Contact forces on a line: energy bounds for ABCD with masses 6 : 2 : 1 : 6

Particles on a continuous line, at zero total momentum, have H = Σpᵢ²/2mᵢ − Σgᵢⱼ δ(xᵢ − xⱼ), with ħ = 1, masses m_A = 6, m_B = 2, m_C = 1 and m_D = 6, and couplings g_AB = 1, g_AC = −1, g_AD = 0, g_BC = 4, g_BD = 1 and g_CD = 2. Bound the bottom E of the spectrum of ABCD, and test its stability.

Bounds given as decimals are rounded outwards (lower ones down, upper ones up), and decimal values of ε down. Percentages come from the printed numbers.

Pairs. If the kinetic energy is shared out as Σaᵢⱼpᵢⱼ², with pᵢⱼ conjugate to xᵢ − xⱼ, each attractive pair contributes at least −g²/4a. With μ the reduced mass, the naive a = 1/(6μ) drops the pairs' overall motion, and Hall and Post's a = (mᵢ + mⱼ)/(2μΣm) does not. Their optimized version also mixes spectators' momenta into each pᵢⱼ (particles are numbered alphabetically). Percentages are gaps to the best upper bound, relative to its size.
The attractive pairs AB, BC, BD and CD get a = (1/9, 1/4, 1/9, 7/36) and E ≥ −9/4 − 16 − 9/4 − 36/7 = −359/14 (155%), or a = (8/45, 3/20, 8/45, 49/180) and E ≥ −45/32 − 80/3 − 45/32 − 180/49 ≥ −33.16 (230%). With p₁₂ = (p₁ − p₂)/2 − (173/540)p₃ − (119/540)p₄, p₂₃ = (p₂ − p₃)/2 + (25/147)p₁ + (9/98)p₄, p₂₄ = (p₂ − p₄)/2 − (9/133)p₁ + (13/266)p₃ and p₃₄ = (p₃ − p₄)/2 − (17/80)p₁ − (7/160)p₂, the shares can be a = (0.2092, 0.6186, 0.1472, 0.3201), rounded down, and E ≥ −12.49 (24%).

Orderings. Cut space into the orderings of the particles, and split each contact's g into shares y and y′ for the two orderings that meet there. In one ordering, give the particles numbers u that step up by y from left to right. Completing the squares |∂ᵢΨ + 2mᵢuᵢΨ|², with Σmu shifted to 0, absorbs those shares and leaves the energy ε = −2[Σmu² − (Σmu)²/Σm], so E ≥ min ε. One choice is y = g/2. Another is Barta's, 2mᵢuᵢ = −∂ᵢ ln ψ for ψ = exp(−Σκᵢⱼ|xᵢ − xⱼ|) with κ = μg, and then ε is ψ's local energy. Mirror images are counted together.
Here κ = 3/2 (AB), −6/7 (AC), 0 (AD), 8/3 (BC), 3/2 (BD) and 12/7 (CD).
ordering | ε for y = g/2 | 2mu from ψ | its ε
ABCD | −1207/15 | −9/14, −8/3, 2/21, 45/14 | −2.68
ABDC | −51/5 | −9/14, −8/3, −3/14, 74/21 | −8.03
ACBD | −442/15 | −9/14, −110/21, 8/3, 45/14 | −16.40
ACDB | −24/5 | −9/14, −110/21, 3/14, 17/3 | −21.79
ADBC | −178/15 | −9/14, −45/14, 1/3, 74/21 | −7.14
ADCB | −472/15 | −9/14, −45/14, −38/21, 17/3 | −10.57
BACD | −21/5 | −17/3, 33/14, 2/21, 45/14 | −9.36
BADC | −3 | −17/3, 33/14, −3/14, 74/21 | −14.71
BCAD | −26/3 | −17/3, 38/21, 9/14, 45/14 | −10.57
BDAC | −6/5 | −17/3, −3/14, 33/14, 74/21 | −14.71
CABD | −6 | −74/21, −33/14, 8/3, 45/14 | −9.32
CBAD | −178/15 | −74/21, −1/3, 9/14, 45/14 | −7.14
Halving is limited by ABCD, where u = (0, 1/2, 5/2, 7/2) and E ≥ −2[321/4 − (49/2)²/15] = −1207/15 (701%). Barta's choice is limited by ACDB, and gives E ≥ −21.79 (117%).

Best shares. Maximizing min ε, with y + y′ ≥ g at each contact, is a convex problem, whose solution is rounded here. The last column compares its multipliers with the orderings' probabilities in the best one-term trial state, each rounded so that they add up to 1.
ordering | y | ε | probability
ABCD | −0.78, 1.66, 0.01 | −10.60 | 0.085 / 0.150
ABDC | −0.54, 0.74, 1.99 | −10.53 | 0.146 / 0.153
ACBD | −2.13, 2.34, 0.12 | −10.55 | 0.152 / 0.144
ACDB | −1.89, 1.93, 0.88 | −10.55 | 0.158 / 0.123
ADBC | −0.26, 0.26, 2.22 | −10.61 | 0.163 / 0.177
ADCB | −0.33, 0.07, 1.78 | −10.60 | 0.121 / 0.147
BACD | 1.78, −0.77, 0.64 | −10.59 | 0.055 / 0.016
BADC | 1.54, −0.39, 1.36 | −10.56 | 0.055 / 0.016
BCAD | 1.75, −0.23, 0.33 | −10.57 | 0.017 / 0.018
BDAC | 1.19, 0.39, 0.89 | −10.57 | 0.013 / 0.016
CABD | 1.13, 1.03, −0.19 | −10.52 | 0.012 / 0.018
CBAD | 2.25, −0.03, 0.26 | −10.63 | 0.023 / 0.022
So E ≥ −10.63, and with six decimals in y, E ≥ −10.57 (5.2%, 0.1 s).

Upper bounds. The state exp(−Σ c × gap between neighbours) is continuous if each rate c depends only on the two groups that the gap separates, and an ordering then has weight Π1/c, as does its mirror image.
Barta's ψ has c = 9/14 (A|BCD), 17/3 (B|ACD), 74/21 (C|ABD), 45/14 (D|ABC), 139/42 (AB|CD), 247/42 (AC|BD) and 27/7 (AD|BC), and the weighted mean of its unrounded ε gives E ≤ −9.25. Rates (0.51, 4.8, 4, 4.1, 4.6, 4.8, 4) give −9.91, and a sum of six such terms gives −10.05 (4.5 s).

Result. The same method bounds the fragments, whose energies are the break-up thresholds. For the whole cluster, −10.57 ≤ E ≤ −10.05. The thresholds obey E(BCD) ≥ −10.17, E(ABC) ≥ −5.62, E(BC) + E(AD) ≥ −5.34 and E(CD) + E(AB) ≥ −2.47, and the rest are no lower than the last, so stability is not proved.